Limits on short-range order in an alloy on the simple cubic lattice

The infinite simple cubic lattice consists of the integer points (x, y, z), with metric R² = x² + y² + z². A fraction θ of the sites hold solute atoms (n = 1), and the rest host atoms (n = 0). Each symmetry class of pairs has a mean P = ⟨nᵢnⱼ⟩ and a Warren–Cowley parameter α = (P − θ²)/(θ − θ²).

class | R² | example | pairs per site
1 | 1 | (0,0,0) to (1,0,0) | 3
3 | 3 | (0,0,0) to (1,1,1) | 4
4 | 4 | (0,0,0) to (2,0,0) | 3
5 | 5 | (0,0,0) to (2,1,0) | 12

Bound α₅ from both sides, over all arrangements with (θ, α₁, α₃, α₄) = (1/2, −0.25, −0.05, −0.4), (1/4, −0.1, −0.25, −0.1), (1/2, −0.25, 0.2, 0.6), (1/5, 0.4, −0.25, 0.35) or (1/5, −0.1, 0, −0.1).

An inequality that holds in every state of a small cluster can be averaged over all the cluster's symmetry images. That makes it a linear constraint on the moments (θ, P₁, P₃, P₄, P₅) in any configuration, periodic or not. Below, a, b, c, … are the values on a cluster's sites, in order, and brackets give the classes of their pairs. Coexisting domains of periodic structures attain any weighted mean of their moments.

For (1/2, −0.25, −0.05, −0.4), P = (1 + α)/4.
Trivially P₁ ≥ 0, so α₁ ≥ −1. Let I be solute atoms only where x + y + z ≡ 0 mod 2 (2-site cell, rock-salt order), with moments (1/2, 0, 0, 1/2, 0). Pure I attains it.
On the pair a (0,0,0), b (1,0,0) [in class 1], L₁ = ⟨b(1−a)⟩ = θ − P₁ ≥ 0.
P₁ = θ − L₁ ≤ 1/2, so α₁ ≤ 1. Let II be the pure host, with moments (0, 0, 0, 0, 0). Let III be the pure solute, with moments (1, 1, 1, 1, 1). The mixture (1/2) II + (1/2) III attains it.

Now fix α₁ = −0.25, so that P₁ = 3/16.
Trivially P₃ ≥ 0, so α₃ ≥ −1. Let IV be solute atoms only where z ≡ 0 mod 2 (2-site cell, space group P4/mmm), with moments (1/2, 1/3, 0, 1/2, 1/3). The mixture (7/16) I + (9/16) IV attains it.
On (0,0,0), (1,1,1) [in class 3], L₂ = ⟨a(1−b)⟩ = θ − P₃ ≥ 0.
P₃ = θ − L₂ ≤ 1/2, so α₃ ≤ 1. Let V be solute atoms only at (0,0,0), with periods (1,1,1), (1,−1,1), (−1,1,1) (4-site cell, space group Im-3m), with moments (1/4, 0, 1/4, 1/4, 0). Let VI be solute atoms only where y + z ≡ 0 mod 2 (2-site cell, space group P4/mmm), with moments (1/2, 1/6, 1/2, 1/2, 1/6). The mixture (1/12) V + (7/8) VI + (1/24) III attains it.

Now fix α₃ = −0.05, so that P₁ = 3/16 and P₃ = 19/80.
On the straight row a (0,0,0), b (1,0,0), c (2,0,0) [ab, bc in class 1; ac in 4], the integer N = a+b+c has ⟨N⟩ = 3θ and ⟨N²⟩ = 3θ + 4P₁ + 2P₄, so (N−1)(N−2) ≥ 0 gives L₃ = 1 − 3θ + 2P₁ + P₄ ≥ 0.
P₄ = 3θ + L₃ − 1 − 2P₁ ≥ 1/8, so α₄ ≥ −1/2. Let VII be solute atoms only where 2x + 2y + z ≡ 0, 1 mod 4 (4-site cell, space group I4/mmm), with moments (1/2, 1/12, 1/4, 1/3, 1/4). Let VIII be solute atoms only where x + y − z ≡ 0, 1 mod 4 (4-site cell, space group R-3m), with moments (1/2, 1/4, 1/4, 0, 1/4). The mixture (1/20) I + (3/10) VII + (13/20) VIII attains it.
On (0,0,0), (2,0,0) [in class 4], L₄ = ⟨b(1−a)⟩ = θ − P₄ ≥ 0.
P₄ = θ − L₄ ≤ 1/2, so α₄ ≤ 1. The mixture (7/80) II + (1/5) V + (21/40) I + (3/16) III attains it.

Now fix α₄ = −0.4, so that P₁ = 3/16, P₃ = 19/80 and P₄ = 3/20.
On a (0,0,−1), b (1,0,−1), c (0,−1,0), d (1,−1,0), e (0,0,0), f (1,0,0), g (2,0,0), k (0,1,0), l (1,1,0), m (0,0,1), o (1,0,1), add these lines, whose means follow the arrows:
  −4(b + d + l + o) − 5(a + c + k + m) − 12(e + f + g) → −72θ
  5(ab + cd + kl + mo) + 4(ef + fg) + 2(ae + bf + ce + df + ek + em + fl + fo) → 44P₁
  −3(ad + al + bc + bk + co + dm + ko + lm) → −24P₃
  6(bo + dl) + 4(am + ck + eg) → 24P₄
  5(ao + bm + cl + dk) + 2(ag + cg + gk + gm) → 28P₅
  2(af + be + bg + cf + de + dg + el + eo + fk + fm + gl + go) − 2(ac + ak + cm + km) − 4(bd + bl + do + lo) → 0, in a further class 2, with R² = 2
Over 2¹¹ states the least sum is −24, so L₅ = 6 − 18θ + 11P₁ − 6P₃ + 6P₄ + 7P₅ ≥ 0.
P₅ = (18θ + 6P₃ + L₅ − 6 − 11P₁ − 6P₄)/7 ≥ 117/560, so α₅ ≥ −23/140. The mixture (1/8) I + (3/20) VII + (3/40) VI + (13/20) VIII only reaches −3/20.
On (0,0,0), (2,0,0), (1,2,0) [ab in 4; ac, bc in 5], (a+b−c)(a+b−c−1) ≥ 0 gives L₆ = θ + P₄ − 2P₅ ≥ 0.
P₅ = (θ + P₄ − L₆)/2 ≤ 13/40, so α₅ ≤ 3/10. Let IX be solute atoms only where x + y − z ≡ 0 mod 3 (3-site cell, space group P-3m1), with moments (1/3, 0, 1/12, 0, 1/6). Let X be solute atoms only at (0,0,0), (0,2,0), (1,2,0), (0,3,0), (1,5,0), (0,0,1), (1,0,1), (0,1,1), (1,3,1), (0,4,1), (0,5,1), (1,0,2), (0,1,2), (1,1,2), (0,0,3), (0,0,4), (0,1,4), (1,0,5), (0,1,5), (1,1,5), with periods (2,0,2), (0,2,2), (2,4,−4) (40-site cell, space group C2/m), with moments (1/2, 1/5, 19/80, 1/10, 3/10). Let XI be host atoms only where x + y − z ≡ 0 mod 3 (3-site cell, space group P-3m1), with moments (2/3, 1/3, 5/12, 1/3, 1/2). The mixture (1/280) II + (21/80) IX + (3/7) X + (9/280) IV + (153/560) XI only reaches 39/140. These bounds on α₅ span 23% of a lone pair's range, −1 to 1.

For (1/4, −0.1, −0.25, −0.1), P = (1 + 3α)/16, so P₁ = 7/160, P₃ = 1/64 and P₄ = 7/160.
Trivially P₅ ≥ 0, so α₅ ≥ −1/3. Let XII be solute atoms only at (0,0,0), (1,0,0), (3,0,0), (0,1,0), (0,3,0), (0,0,1), (0,0,3), with periods (2,2,2), (2,−2,2), (−2,2,2) (32-site cell, space group Im-3m), with moments (7/32, 1/16, 0, 1/16, 0). Let XIII be solute atoms only where x + y − z ≡ 0 mod 4 (4-site cell, space group R-3m), with moments (1/4, 0, 0, 0, 0). Let XIV be solute atoms only at (0,0,0), (3,0,0), (0,3,0), (1,1,1), (2,1,1), (1,2,1), (1,1,2), (0,0,3), with periods (2,2,2), (2,−2,2), (−2,2,2) (32-site cell, space group Im-3m), with moments (1/4, 1/8, 1/16, 0, 0). The mixture (3/80) II + (1/5) XII + (9/20) XIII + (1/4) XIV + (1/16) I attains it.
On a (0,0,0), b (1,0,0), c (2,0,0), d (0,1,0), e (2,1,0), f (1,2,0), g (0,1,1), k (2,1,1), l (1,2,1), m (1,0,2), o (1,1,2), add:
  5o + 2(a + c + m) + l → 12θ
  2fl − (ad + ce) − 2(ab + bc) → −4P₁
  2(bg + bk + dl + el + gm + km) + fg + fk → 14P₃
  3(bf + bm) + 2(ac + de) + gk → 11P₄
  −(ae + bl + cd) − 2(af + am + cf + cm) − 3(bo + do + eo + lm) − 5fo → −28P₅
  3(df + ef) + bd + be − (ag + ck + gl + go + kl + ko) − 2lo → 0, in class 2
  2(ao + co) − (ak + cg + dm + em) → 0, in a further class 6, with R² = 6
Over 2¹¹ states the least sum is 0, so L₇ = 12θ − 4P₁ + 14P₃ + 11P₄ − 28P₅ ≥ 0.
P₅ = (12θ − 4P₁ + 14P₃ + 11P₄ − L₇)/28 ≤ 141/1120, so α₅ ≤ 71/210. Let XV be solute atoms only at (0,0,0), (1,0,1), with periods (2,0,0), (1,2,0), (1,0,2) (8-site cell, space group Fmmm), with moments (1/4, 1/24, 0, 1/12, 1/8). Let XVI be solute atoms only at (0,0,0), (0,0,1), with periods (1,0,1), (1,2,−1), (−1,2,1) (8-site cell, space group Cmcm), with moments (1/4, 1/12, 0, 0, 1/12). The mixture (161/2560) II + (33/64) XV + (159/640) XVI + (423/2560) IX + (1/128) X only reaches 269/960. These bounds on α₅ span 50% of a lone pair's range, −1/3 to 1.

For (1/2, −0.25, 0.2, 0.6), P = (1 + α)/4, so P₁ = 3/16, P₃ = 3/10 and P₄ = 2/5.
On a cluster of 13 sites, optimized weights (not listed), checked on all 2¹³ states, give L₈ = 1 − θ − 3P₁ − P₃ − P₄ + 6P₅ ≥ 0.
P₅ = (θ + 3P₁ + P₃ + P₄ + L₈ − 1)/6 ≥ 61/480, so α₅ ≥ −59/120. Let XVII be solute atoms only where y − z ≡ 0, 1 mod 5 (5-site cell, space group Cmmm), with moments (2/5, 4/15, 1/5, 2/15, 1/10). Let XVIII be solute atoms only where y − z ≡ 0, 1 mod 4 (4-site cell, space group Pmma), with moments (1/2, 1/3, 1/4, 1/6, 1/6). Let XIX be host atoms only where y − z ≡ 0, 1 mod 5 (5-site cell, space group Cmmm), with moments (3/5, 7/15, 2/5, 1/3, 3/10). The mixture (3/32) XVII + (1/4) I + (33/80) VI + (3/20) XVIII + (3/32) XIX only reaches −19/40.
On (0,0,0), (2,0,0), (0,1,0) [ac in 1; ab in 4; bc in 5], (a−b+c)(a−b+c−1) ≥ 0 gives L₉ = θ + P₁ − P₄ − P₅ ≥ 0.
P₅ = θ + P₁ − P₄ − L₉ ≤ 23/80, so α₅ ≤ 3/20. The mixture (9/80) II + (1/20) V + (1/10) I + (3/5) VII + (11/80) III attains it. These bounds on α₅ span 32% of a lone pair's range, −1 to 1.

For (1/5, 0.4, −0.25, 0.35), P = (1 + 4α)/25, so P₁ = 13/125, P₃ = 0 and P₄ = 12/125.
On a (0,0,−1), b (0,−1,0), c (0,0,0), d (1,0,0), e (2,0,0), f (1,1,0), g (1,0,1) [ac, bc, cd, de, df, dg in 1; ab, ad, bd, cf, cg, ef, eg, fg in 2; af, bg in 3; ce in 4; ae, ag, be, bf in 5], N = a+b−c−d+e+f+g has ⟨N⟩ = 3θ and ⟨N²⟩ = 7θ − 8P₁ + 4P₃ − 2P₄ + 8P₅, so N(N−1) ≥ 0 gives L₁₀ = 2θ − 4P₁ + 2P₃ − P₄ + 4P₅ ≥ 0.
P₅ = (4P₁ + P₄ + L₁₀ − 2θ − 2P₃)/4 ≥ 7/250, so α₅ ≥ −3/40. Let XX be solute atoms only where 3y − z ≡ 0, 3 mod 11 (11-site cell, space group P2/m), with moments (2/11, 1/11, 0, 2/33, 1/66). Let XXI be solute atoms only where z ≡ 0 mod 3 (3-site cell, space group P4/mmm), with moments (1/3, 2/9, 0, 2/9, 1/9). The mixture (63/625) II + (429/625) XX + (117/625) XXI + (16/625) I only reaches −11/200.
On a cluster of 11 sites, optimized weights (not listed), checked on all 2¹¹ states, give L₁₁ = 14θ − 28P₁ + 19P₃ + 14P₄ − 14P₅ ≥ 0.
P₅ = (14θ − 28P₁ + 19P₃ + 14P₄ − L₁₁)/14 ≤ 11/125, so α₅ ≤ 3/10. The mixture (47/125) II + (44/125) XVI + (18/125) XXI + (16/125) IV attains it. These bounds on α₅ span 30% of a lone pair's range, −1/4 to 1.

For (1/5, −0.1, 0, −0.1), P = (1 + 4α)/25, so P₁ = 3/125, P₃ = 1/25 and P₄ = 3/125.
Trivially P₅ ≥ 0, so α₅ ≥ −1/4. Let XXII be solute atoms only at (0,0,0), (1,1,3), with periods (2,2,0), (2,0,2), (0,2,2) (16-site cell, space group Fd-3m), with moments (1/8, 0, 1/16, 0, 0). The mixture (21/125) II + (8/125) XXII + (12/25) XIII + (12/125) V + (24/125) XIV attains it.
On a cluster of 16 sites, optimized weights (not listed), checked on all 2¹⁶ states, give L₁₂ = 7θ + 2P₁ + 6P₃ + 5P₄ − 17P₅ ≥ 0.
P₅ = (7θ + 2P₁ + 6P₃ + 5P₄ − L₁₂)/17 ≤ 226/2125, so α₅ ≤ 141/340. The mixture (2177/6000) II + (11/50) XV + (21/500) XVI + (637/2000) IX + (17/300) X only reaches 733/1920. These bounds on α₅ span 53% of a lone pair's range, −1/4 to 1.

The searches whose results were kept took 4 s.